Ground-state phase diagram of the Ising model on the chain

The infinite chain has a site at every integer x, and R is the distance between two sites. Each site has a spin σ = ±1, and H = Σ J σᵢσⱼ, counting each pair once, with couplings labelled by symmetry class.

class | R² | example | pairs per site
1 | 1 | 0 to 1 | 1
2 | 4 | 0 to 2 | 1
3 | 9 | 0 to 3 | 1

Bound the ground-state energy per site, E₀, for all real J₁, J₂ and J₃.

With spatial averages C = ⟨σᵢσⱼ⟩, the energy per site is E = J₁C₁ + J₂C₂ + J₃C₃. An inequality that holds in every state of a small cluster can be averaged over all the cluster's symmetry images. That makes it a linear constraint on these moments in any configuration, periodic or not. Below, a, b, c, … are the values on a cluster's sites, in order, and brackets give the classes of their pairs.

On the straight row a at 0, b at 1, c at 2 [ab, bc in class 1; ac in 2], ⟨(a−b+c)²⟩ = 3 − 4C₁ + 2C₂ ≥ 1, as the sum is odd, so L₁ = 1 − 2C₁ + C₂ ≥ 0.
On the straight row a at 0, b at 1, c at 3 [ab in 1; bc in 2; ac in 3], (a−b+c)² ≥ 1 gives L₂ = 1 − C₁ − C₂ + C₃ ≥ 0.
On the sites of L₂, (b+c−a)² ≥ 1 gives L₃ = 1 − C₁ + C₂ − C₃ ≥ 0.
On the sites of L₂, (a+b−c)² ≥ 1 gives L₄ = 1 + C₁ − C₂ − C₃ ≥ 0.
On the sites of L₂, (a+b+c)² ≥ 1 gives L₅ = 1 + C₁ + C₂ + C₃ ≥ 0.
On the sites of L₁, (a+b+c)² ≥ 1 gives L₆ = 1 + 2C₁ + C₂ ≥ 0.

These enclose a polytope with 5 vertices. As E is linear, its least value at a vertex bounds E₀ from below.

vertex | k with Lₖ = 0 | C₁ | C₂ | C₃ | E
I | 1, 2, 3, 4 | 1 | 1 | 1 | J₁ + J₂ + J₃
II | 2, 4, 5, 6 | −1 | 1 | −1 | J₂ − J₁ − J₃
III | 3, 4, 6 | −1/3 | −1/3 | 1 | (3J₃ − J₁ − J₂)/3
IV | 1, 3, 5, 6 | 0 | −1 | 0 | −J₂
V | 1, 2, 5 | 1/3 | −1/3 | −1 | (J₁ − J₂ − 3J₃)/3

Periodic structures realize these:
I: σ = +1 everywhere.
II: σ = −1 only where x ≡ 0 mod 2 (2-site cell).
III: σ = −1 only where x ≡ 0 mod 3 (3-site cell).
IV: σ = −1 only where x ≡ 0, 1 mod 4 (4-site cell).
V: σ = −1 only where x ≡ 0, 1, 2 mod 6 (6-site cell).

As all 5 are realized, the bound is always exact. A realized vertex is a ground state wherever no adjacent vertex (in brackets) is lower:
I: J₁ + J₃ ≤ 0 (II), J₁ + J₂ ≤ 0 (III), J₁ + 2J₂ + J₃ ≤ 0 (IV), J₁ + 2J₂ + 3J₃ ≤ 0 (V).
II: J₁ + J₃ ≥ 0 (I), J₁ + 3J₃ ≥ 2J₂ (III), J₁ + J₃ ≥ 2J₂ (IV), J₁ ≥ J₂ (V).
III: J₁ + J₂ ≥ 0 (I), 2J₂ ≥ J₁ + 3J₃ (II), J₁ ≥ 2J₂ + 3J₃ (IV).
IV: J₁ + 2J₂ + J₃ ≥ 0 (I), 2J₂ ≥ J₁ + J₃ (II), 2J₂ + 3J₃ ≥ J₁ (III), J₁ + 2J₂ ≥ 3J₃ (V).
V: J₁ + 2J₂ + 3J₃ ≥ 0 (I), J₂ ≥ J₁ (II), 3J₃ ≥ J₁ + 2J₂ (IV).

The last table starts from the box in which each moment has its own range, and admits the Lₖ by cluster size. It counts the region's vertices and those that a structure realizes. The searches whose results were kept took 0.2 s.

inequalities | vertices | realized | relative volume
none | 8 | 2 | 4.50
up to 3 sites | 5 | 5 | 1.00